Bound states of a waveguide link with two leads

· · · A → · ·
· · B C · · ·
· D E F G H I
· J K L M N ·
← O · P · · ·

The lettered columns are 5, 5, 4, 3, 3 and 5 wide, and the rows, from the top, 3, 3, 5, 4 and 4 high. Each arrow continues its row or column to infinity. With hard walls, bound the eigenvalues λₙ of −∇² below the continuum.

Bounds are rounded outwards (lower ones down, upper ones up). Gaps and binding energies come from the printed numbers.

The leads are 3 and 4 wide, so the continuum's edge is π²/16 = 0.6168503. Hersch's method gives each shared border its own number p, and adds p∫ψ² over that border to the energy on one side and −p∫ψ² on the other, which changes nothing in total. Each piece then separates into intervals with these Robin coefficients at their ends (∞ at walls), and λ₁ is at least the lowest piece's level. The table gives each interval's two coefficients and its ground state, with rounded constants and coordinates measured within the piece, and adds up the exact levels, each rounded down.

piece | x ends: ground state | y ends: ground state | level ≥
A | (∞, 1): sin(0.643x) | (−0.6, ∞): sinh(0.560(3−y)) | 0.412 − 0.314 = 0.098
B | (∞, −0.05): sin(0.279x) | (−0.31, ∞): sin(0.152(3−y)) | 0.077 + 0.023 = 0.100
C | (0.05, ∞): sin(0.422(4−x)) | (−0.32, 0.6): sinh(0.279(3−y) + 0.50) | 0.178 − 0.078 = 0.100
D | (∞, −0.25): sinh(0.178x) | (0.09, ∞): sin(0.363(5−y)) | −0.032 + 0.131 = 0.099
E | (0.25, 0.01): cos(0.193x − 0.91) | (0.09, 0.31): cos(0.249y − 0.35) | 0.037 + 0.061 = 0.098
F | (−0.01, 0.2): cos(0.190x + 0.053) | (0.1, 0.32): cos(0.255y − 0.37) | 0.036 + 0.064 = 0.100
G | (−0.2, 0.28): sinh(0.165(3−x) + 0.68) | (0.08, ∞): sin(0.358(5−y)) | −0.028 + 0.128 = 0.100
H | (−0.28, 0.54): sinh(0.227(3−x) + 0.45) | (0.15, ∞): sin(0.388(5−y)) | −0.052 + 0.150 = 0.098
I | (−0.54, ∞): sinh(0.535(5−x)) | (∞, ∞): sin(πy/5) | −0.287 + 0.394 = 0.107
J | (∞, −0.07): sin(0.262x) | (0.43, −0.09): sin(0.178y + 0.39) | 0.068 + 0.031 = 0.099
K | (0.07, −0.07): exp(0.07x) | (∞, −0.09): sin(0.325y) | −0.005 + 0.105 = 0.100
L | (0.07, 0.18): cos(0.235x − 0.29) | (0.72, −0.1): sin(0.211y + 0.28) | 0.055 + 0.044 = 0.099
M | (−0.18, 0.3): sinh(0.112(3−x) + 0.39) | (∞, −0.08): sin(0.334y) | −0.013 + 0.111 = 0.098
N | (−0.3, ∞): sin(0.181(3−x)) | (∞, −0.15): sin(0.263y) | 0.032 + 0.069 = 0.101
O | (0.72, ∞): sin(0.506(5−x)) | (∞, −0.43): sinh(0.395y) | 0.255 − 0.157 = 0.098
P | (∞, ∞): sin(πx/4) | (∞, −0.72): sinh(0.715y) | 0.616 − 0.512 = 0.104

The lead at O, with p = −0.72, has π²/16 − 0.72² ≥ 0.098 and the lead at A, with p = −1, has π²/9 − 1² ≥ 0.096. So λ₁ ≥ 0.096.

Cutting off a lead 1.5 widths down with a Robin wall of coefficient κ leaves a tail that costs at least its threshold minus κ². So λₙ is at least the smaller of that and the cut region's n-th level, which finite elements bound by Lehmann–Goerisch. The same functions, with tails that decay at the rate κ, give upper bounds. Binding is the edge minus the upper bound.

n | widest lead's κ | lower | upper | binding/edge | gap/binding
1 | 0.7127 | 0.108710 | 0.108711 | 82.4% | 0.00020%
2 | 0.6472 | 0.197837 | 0.197839 | 67.9% | 0.00048%
3 | 0.5816 | 0.278416 | 0.278420 | 54.9% | 0.0012%
4 | 0.528 | 0.337974 | 0.337979 | 45.2% | 0.0018%
5 | 0.4487 | 0.415389 | 0.415399 | 32.7% | 0.0050%
6 | 0.3759 | 0.475446 | 0.475458 | 22.9% | 0.0085%
7 | 0.3125 | 0.519145 | 0.519162 | 15.8% | 0.017%
8 | 0.2304 | 0.563717 | 0.563724 | 8.61% | 0.013%
9 | 0.1906 | 0.580472 | 0.580481 | 5.90% | 0.025%

Neumann cuts at the arrows' tails (Robin ones in narrower leads) leave level 10 at or above 0.6873, so exactly nine levels lie below the edge. The maps give the trial probabilities in percent (uncertified), with the sign of ψ, or ± where both signs matter.

n = 1, with under 1% in the leads (rounding makes the sum 99%):
 ·  · <1  ·  ·  ·
 ·  2  2  ·  ·  ·
 4 30 25  6  1 <1
 3 11 11  3  1  ·
<1  · <1  ·  ·  ·

n = 2, with under 1% in the leads:
  ·   ·  <1   ·   ·   ·
  ·  <1  <1   ·   ·   ·
−13 −15  +9 +16  +6  +1
−11  −8  +7 +10  +3   ·
 −1   ·  <1   ·   ·   ·

n = 3, with under 1% in the leads:
  ·   ·  <1   ·   ·   ·
  ·  −6  −7   ·   ·   ·
+10 ±15 −13  +7  +7  +1
+17  +5  +1  +6  +3   ·
 +2   ·  <1   ·   ·   ·

n = 4, with under 1% in the leads:
  ·   ·  <1   ·   ·   ·
  ·  −6  −5   ·   ·   ·
 −4 ±11  ±8  −7 −11  −3
 −1 +14 +25  ±1  −2   ·
 <1   ·  +2   ·   ·   ·

n = 5, with 2% in the leads (rounding makes the sum 101%):
  ·   ·  <1   ·   ·   ·
  ·  ±1  +5   ·   ·   ·
 ±2 −15 +12  ±2  −7  −4
+25  ±4  ±1  ±1  −2   ·
+18   ·  <1   ·   ·   ·

n = 6, with 1% in the leads:
  ·   ·  <1   ·   ·   ·
  ·  +1  <1   ·   ·   ·
+21  ±8  ±2  ±2 −14 −14
 ±5 −12  ±6  +6  <1   ·
 −8   ·  <1   ·   ·   ·

n = 7, with 3% in the leads:
  ·   ·  <1   ·   ·   ·
  · −10  ±1   ·   ·   ·
 +3 ±12 +17  +8  ±1  <1
 ±4  +2  −9 −10  −4   ·
−14   ·  −2   ·   ·   ·

n = 8, with 2% in the leads:
  ·   ·  +3   ·   ·   ·
  ·  +2 +10   ·   ·   ·
 +7  −8  ±3  −6  +6 +22
 ±2  ±2 +15  ±2  −1   ·
 −5   ·  +4   ·   ·   ·

n = 9, with 5% in the leads:
  ·   ·  +4   ·   ·   ·
  ·  ±2 +13   ·   ·   ·
 −8  ±7  ±8  ±1  ±3 −10
 ±4 +17  −2  +5  +4   ·
 −7   ·  <1   ·   ·   ·